Relaxation of a shock in a biased exclusion process with up to 4 particles a site

A particle hops from a site with a to a neighbour with b at rate u(a)v(b) times 4/5 to the right and 1/5 to the left, where u(1…4) = 1, 1, 1, 2 and v(0…3) = 3, 2, 2, 2. Detailed balance makes minus the generator similar to a symmetric H = Σhᵢ on the infinite chain. Bound Δ, the infimum of its positive spectrum over finite changes to the empty chain, the full chain and the kink that is empty on the left and full on the right.

All bounds are rounded outwards (lower ones down, upper ones up). The percentage width comes from the printed bounds, as does the percentage after “more than”, which is rounded up.

By occupations, minus the generator has these nonzero blocks on one bond:
01 10: [[3,−3], [−12,12]]/5, eigenvalues 0, 3
02 11 20: [[3,−3,0], [−8,10,−2], [0,−12,12]]/5, characteristic polynomial x(25x² − 125x + 138), eigenvalues 0, (25 − √73)/10, (25 + √73)/10
03 12 21 30: [[3,−3,0,0], [−8,10,−2,0], [0,−8,10,−2], [0,0,−12,12]]/5, characteristic polynomial x(25x³ − 175x² + 372x − 228), eigenvalues 0, 1.07, 2.47, 3.47
04 13 22 31 40: [[6,−6,0,0,0], [−8,10,−2,0,0], [0,−8,10,−2,0], [0,0,−8,10,−2], [0,0,0,−24,24]]/5, characteristic polynomial x(625x⁴ − 7500x³ + 30400x² − 48400x + 24432), eigenvalues 0, 0.946, 2.24, 3.41, 5.40
14 23 32 41: [[4,−4,0,0], [−8,10,−2,0], [0,−8,10,−2], [0,0,−16,16]]/5, eigenvalues 0, 6/5, 14/5, 4
24 33 42: [[4,−4,0], [−8,10,−2], [0,−16,16]]/5, eigenvalues 0, 2, 4
34 43: [[4,−4], [−16,16]]/5, eigenvalues 0, 4
The largest eigenvalue of any block is at most 11/2. The slowest blocks on two bonds are
002 011 020 101 110 200: [[3,−3,0,0,0,0], [−8,13,−2,−3,0,0], [0,−12,15,0,−3,0], [0,−12,0,15,−3,0], [0,0,−8,−12,22,−2], [0,0,0,0,−12,12]]/5, characteristic polynomial x(5x − 6)(x − 3)(5x − 19)(5x² − 40x + 63), eigenvalues 0, 6/5, (20 − √85)/5, 3, 19/5, …
3 particles: eigenvalues 0, 0.874, 1.68, 2.09, 2.44, …
4 particles: eigenvalues 0, 0.825, 1.49, 1.82, 2.36, …
5 particles: eigenvalues 0, 0.975, 1.48, 1.90, 2.34, …
6 particles: eigenvalues 0, 1.07, 1.60, 1.86, 2.19, …
7 particles: eigenvalues 0, 0.930, 1.56, 2.04, 2.46, …
8 particles: eigenvalues 0, 0.846, 1.72, 1.96, 2.79, …
9 particles: eigenvalues 0, 1.00, 2.13, 2.52, 3.09, …

Upper bounds. A lone particle or hole has the band w(1 − (4/5)cos k), with w = 3 or 4, so Δ ≤ 3/5. A kink's sector has exactly one zero mode, so by min–max the second level of any truncation is at least Δ. The configurations …0044…, …001344…, …0010344…, …002244…, …0014344… give [[6,−6,0,0,0], [−8,17,−3,−2,−4], [0,−12,22,0,0], [0,−8,0,17,0], [0,−16,0,0,27]]/5, whose lowest level is about 0.274 and whose second is at most 2.51. A droplet, a few particles in the empty chain or holes in the full one, has no zero mode, so its first level counts. It is taken up to translation, at k = 0. Keeping more and more configurations:
sector of | configurations kept | Δ ≤ | seconds, including any abandoned larger truncations
…0044… | 5, 23, 226 | 2.51, 1.28, 0.701 | 0.7
…00144… | 7, 29, 272 | 2.41, 1.35, 0.787 | 0.6
…00244… | 8, 32, 290 | 2.21, 1.36, 0.799 | 0.7
…00344… | 7, 29, 272 | 2.36, 1.27, 0.721 | 0.7
…00200… | 3, 5, 9, 15, 31 | 1.39, 1.16, 1.09, 1.09, 1.09 | 0.06
…00300… | 6, 15, 45, 120, 496 | 1.72, 1.48, 1.41, 1.41, 1.41 | 1
…00400… | 7, 22, 95, 372 | 2.54, 1.94, 1.73, 1.70 | 1
…004100… | 12, 45, 238 | 2.88, 2.20, 1.98 | 1
…44244… | 3, 5, 9, 15, 31 | 1.90, 1.56, 1.46, 1.45, 1.45 | 0.05
…44144… | 6, 15, 45, 120, 496 | 2.37, 1.99, 1.88, 1.87, 1.87 | 1
…44044… | 7, 22, 95, 372 | 3.15, 2.50, 2.23, 2.20 | 1
…440344… | 12, 45, 238 | 3.49, 2.75, 2.49 | 1

Lower bounds. Let εₘ be the least nonzero level of m consecutive terms with open ends. Terms more than 1 apart commute, so their products are ≥ 0, and ‖h‖ ≤ 11/2. Squaring the block and adding its translates, as Knabe did, then gives Δ ≥ (mεₘ − 11/2)/(m − 1), which no length below makes positive. More flexibly, a semidefinite program makes Σᵢⱼhᵢhⱼ/(m − |i − j|) − γΣhᵢ/m + Y⊗1 − 1⊗Y ≥ 0 on the block, where Y acts on the excited states of m − 1 terms, within each class of strings that they connect. Over all translates Y cancels and only distant products are missing, so H² ≥ γH and Δ ≥ γ.
m | largest matrix | εₘ ≥ | particles in it | unknowns in Y | γ | seconds
2 | 19 | 0.8252 | 4 | 30 | 0.543 | 0.09
3 | 85 | 0.7442 | 8 | 813 | 0.565 | 1
4 | 381 | 0.6920 | 8 | – | not run | 0.4

What mattered at m = 3. Each version of that inequality is limited by a worst block state (uncertified), whose products at distance 0, 1, … add up to about the best γ, in units of its energy. With Y = 0 it has 49, 38, 13% of its energy on successive terms, whereas Y forces equal shares.
version | % of its energy in the leading parts of h, by particles n on the bond | products by distance | γ
Y = 0 | n = 5: 41, n = 7: 36, n = 6: 23 | 2.508, −2.300, 0.002 | 0.210
no products beyond distance 1 | n = 1: 33, n = 4: 29, n = 7: 12, n = 5: 8, the rest: 18 | 2.265, −1.708 | 0.556
full | n = 1: 35, n = 4: 26, n = 7: 11, n = 3: 8, the rest: 20 | 2.269, −1.706, 0.003 | 0.565

So 0.565 ≤ Δ ≤ 3/5, a width of 5.8% of the upper bound. No kink or droplet has a positive level more than 5.9% below the lower of the lone particle's and hole's bands.